Weighted clusters for the spin-1/2 Heisenberg model on the plaquette square lattice, J = (0.8, 1)

Spins 1/2 sit on the infinite plaquette square lattice. Its 2D cell has four sites (A1 to A4), and A2(0,−1) is A2 shifted by (0,−1) cells. Each cell's eight bonds form two symmetry classes:
class 1, J₁ = 0.8: A1–A2, A1–A4, A2–A3, A3–A4 (making squares)
class 2, J₂ = 1: A1–A2(0,−1), A1–A4(−1,0), A2–A3(−1,0), A3–A4(0,1) (making squares)
H = Σ J Sᵢ·Sⱼ counts each bond once, with ħ = 1. Bound the ground-state energy per site, e.

Bounds are rounded outwards (lower ones down, upper ones up). Unless stated otherwise, gaps and percentages come from the printed numbers.

Let c₁, c₂ be the means of ⟨S·S⟩ over each class. Then e = 0.8 c₁ + c₂. Adding angular momenta shows c₁ + 2c₂ ≥ −5/4 on a three-arm star (A1, A2, A2(0,−1), A4(−1,0)) and 2c₁ + 2c₂ ≥ −3/2 on a four-arm star (A1, A2, A4, A2(0,−1), A4(−1,0)). Multiplying by 0.2 and 0.3 and summing gives e ≥ −0.7000.

Any state bounds e from above. These repeat a unit along the given cell vectors, perhaps with commuting or disjoint gates on top, so that interval arithmetic can evaluate them on the infinite lattice.
optimized unit | repeated by | e ≤
four unentangled spins | (1,0) (0,1) | −0.45 + 10⁻⁶
four spins with 8 commuting gates exp(−iθSᶻSᶻ), one a bond, in local axes | (1,0) (0,1) | −0.5779
one 16-site cluster | (2,0) (0,2) | −0.5754
one 16-site cluster joined by three 4-site gates | (2,0) (0,2) | −0.5997

For Anderson's cluster bound, spread one cell's total couplings, 3.2 for c₁ and 4 for c₂, over the matching terms in a cluster, to make an operator W. Averaged over its symmetry copies, ⟨W⟩ = 4e in the ground state, so e ≥ λ/4 for its lowest eigenvalue λ. The weights can be tuned, and other terms added with weights that cancel over equivalent places, since neither changes that average. These are six of 50 clusters tried with tuned weights, each the best trade-off of bound and simplicity in its size range, except IV, picked as a weaker contrast:
I, A1 with its four neighbours and one further site: A1, A2(0,−1), A4(−1,0), A3(−1,−1), A2, A4
II, A1 with its four neighbours and three further sites: A1, A2(0,−1), A4(−1,0), A3(−1,−1), A2, A4, A2(−1,−1), A4(−1,−1)
III, A1 with its four neighbours and six further sites: A1, A2(0,−1), A4(−1,0), A3(−1,−1), A2, A4, A3, A3(−1,0), A3(0,−1), A1(1,0), A1(0,1)
IV, a class-1 square with its eight neighbours: A1, A2, A3, A4, A1(1,0), A1(0,1), A2(1,0), A2(0,−1), A3(−1,0), A3(0,−1), A4(−1,0), A4(0,1)
V, A1 with its four neighbours and eight further sites: A1, A2(0,−1), A4(−1,0), A3(−1,−1), A2, A4, A3, A3(−1,0), A3(0,−1), A1(−1,0), A1(0,−1), A1(1,0), A1(0,1)
VI, a class-1 square with its eight neighbours and four further sites: A1, A2, A3, A4, A1(1,0), A1(0,1), A2(1,0), A2(0,−1), A3(−1,0), A3(0,−1), A4(−1,0), A4(0,1), A1(1,1), A2(1,−1), A3(−1,−1), A4(−1,1)

The table has certified lower bounds on e, with the number of free weights in brackets. The gap is from a row's best bound to the best trial state's energy, relative to that energy's magnitude, 0.5997.
cluster | sites | bonds by class | equal weights | tuned weights | added pair terms | added four-site terms | gap | seconds
I | 6 | 2+4 | −0.7321 | −0.6774 (1) | −0.6774 (2) | none free | 13% | 0.1
II | 8 | 4+4 | −0.6650 | none free | −0.6540 (1) | none free | 9.1% | 0.2
III | 11 | 6+8 | −0.6738 | −0.6523 (5) | −0.6411 (18) | not run | 6.9% | 0.5
IV | 12 | 8+8 | −0.7167 | −0.6564 (1) | none free | none free | 9.5% | 0.4
V | 13 | 8+8 | −0.6536 | −0.6405 (6) | −0.6297 (26) | not run | 5.0% | 2
VI | 16 | 8+16 | −0.6861 | −0.6434 (2) | −0.6357 (6) | not run | 6.0% | 21
On V, tuned weights close 24% of the gap from −0.6536 and added pair terms 20%. The 11 sites of III beat the 12 of IV by 0.0153.

Number the sites of V from 1 to 13. Each row's terms share its weight evenly.
for | terms | equal weight | mean in a ground state of that W | tuned weight
c₁ | 1–5, 1–6 | 0.8 | −0.270 | 1.6
c₁ | 2–9, 3–8 | 0.8 | −0.327 | 0.6
c₁ | 2–11, 3–10 | 0.8 | −0.374 | 0.6
c₁ | 5–7, 6–7 | 0.8 | −0.328 | 0.4
c₂ | 1–2, 1–3 | 1 | −0.347 | 2
c₂ | 2–4, 3–4 | 1 | −0.393 | 0.8
c₂ | 5–8, 6–9 | 1 | −0.394 | 0.6
c₂ | 5–13, 6–12 | 1 | −0.441 | 0.6
Equal weights let c₂ be −0.441 on 5–13 but −0.347 on the equivalent 1–2. Tuning gives these two terms the weights 0.30 and 1.0, and both means become −0.388 in a mixture of the tuned W's lowest states. For total Sᶻ = 1/2, 3/2, 5/2, 7/2, 9/2, W's lowest levels are −2.5624, −2.5624, −2.5624, −2.0417, −1.3942, and no other sector goes below the least of them. With these rounded weights, interval Cholesky factorization proves W ≥ −2.5624, so e ≥ −0.6406. The table's −0.6405 comes from a separate certificate, with the weights tuned to seven decimals.

That optimum still tells apart operators that the lattice makes equivalent. Added terms equalize the sets (a), (b) and (c) in turn, each the best of up to four tried, using eight of the 20 further free weights.
set | added terms | mean just before its turn | weight
(a) | S·S on 1–10, 1–11 | 0.183 | −0.34
(a) | S·S on 1–12, 1–13 | 0.181 | −0.345
(a) | S·S on 2–5, 3–6 | 0.193 | 0.082
(a) | S·S on 4–8, 4–9 | 0.223 | 0.327
(a) | S·S on 7–8, 7–9 | 0.236 | 0.276
(b) | S·S on 4–7 | 0.205 | −0.258
(b) | S·S on 10–13, 11–12 | 0.229 | 0.258
(c) | S·S on 1–8, 1–9 | 0.206 | −0.21
(c) | S·S on 2–6, 3–5 | 0.211 | −0.096
(c) | S·S on 4–10, 4–11 | 0.226 | 0.187
(c) | S·S on 7–12, 7–13 | 0.218 | 0.119
The eight earlier weights are now 1.588, 0.56, 0.549, 0.503, 2.14, 0.77, 0.556, 0.534. With this rounding, W ≥ −2.5287, so e ≥ −0.6322, a gain of 0.0084. With unrounded weights, the three steps bring 75.2%, 16.5% and 8.3% of the gain. The table's −0.6297 comes from a separate certificate, with all 26 free weights tuned to seven decimals.

The best lower bound is the table's entry for V with added pair terms, whose certificate isn't printed. So −0.6297 ≤ e ≤ −0.5997, which is 0.1497 to 0.1797 below the unentangled state's −0.45. Quantum Monte Carlo on 1024 sites at temperature 1/40 gives an uncertified −0.6067 ± 0.0001, 77% of the way from the lower bound to the upper.
uncertified mean | optimum of cluster V | best trial state | difference × coefficient in e
c₁ | −0.3098 | −0.2898 | 0.0160
c₂ | −0.3818 | −0.3678 | 0.0140
The last column adds up to 0.0300, which is cluster V's gap.

Retuning cluster V, without added terms, at other values of J₁ gives these bounds, beside its uncertified means:
J₁ | e ≥ | c₁ | c₂
0.2 | −0.5085 | −0.09 | −0.49
0.4 | −0.5368 | −0.19 | −0.46
0.6 | −0.5823 | −0.26 | −0.42
1 | −0.7077 | −0.35 | −0.35
1.2 | −0.7814 | −0.38 | −0.32
1.6 | −0.9423 | −0.42 | −0.27
Used as a trial state at another J₁, the original ground state has energy e + (c₁)(J₁ − 0.8), which can't be below that row's bound. Since e ≤ −0.5997, J₁ = 1.6 gives c₁ ≥ (−0.9423 + 0.5997)/0.8 ≥ −0.429 and J₁ = 0.4 gives c₁ ≤ (−0.5368 + 0.5997)/(−0.4) ≤ −0.157.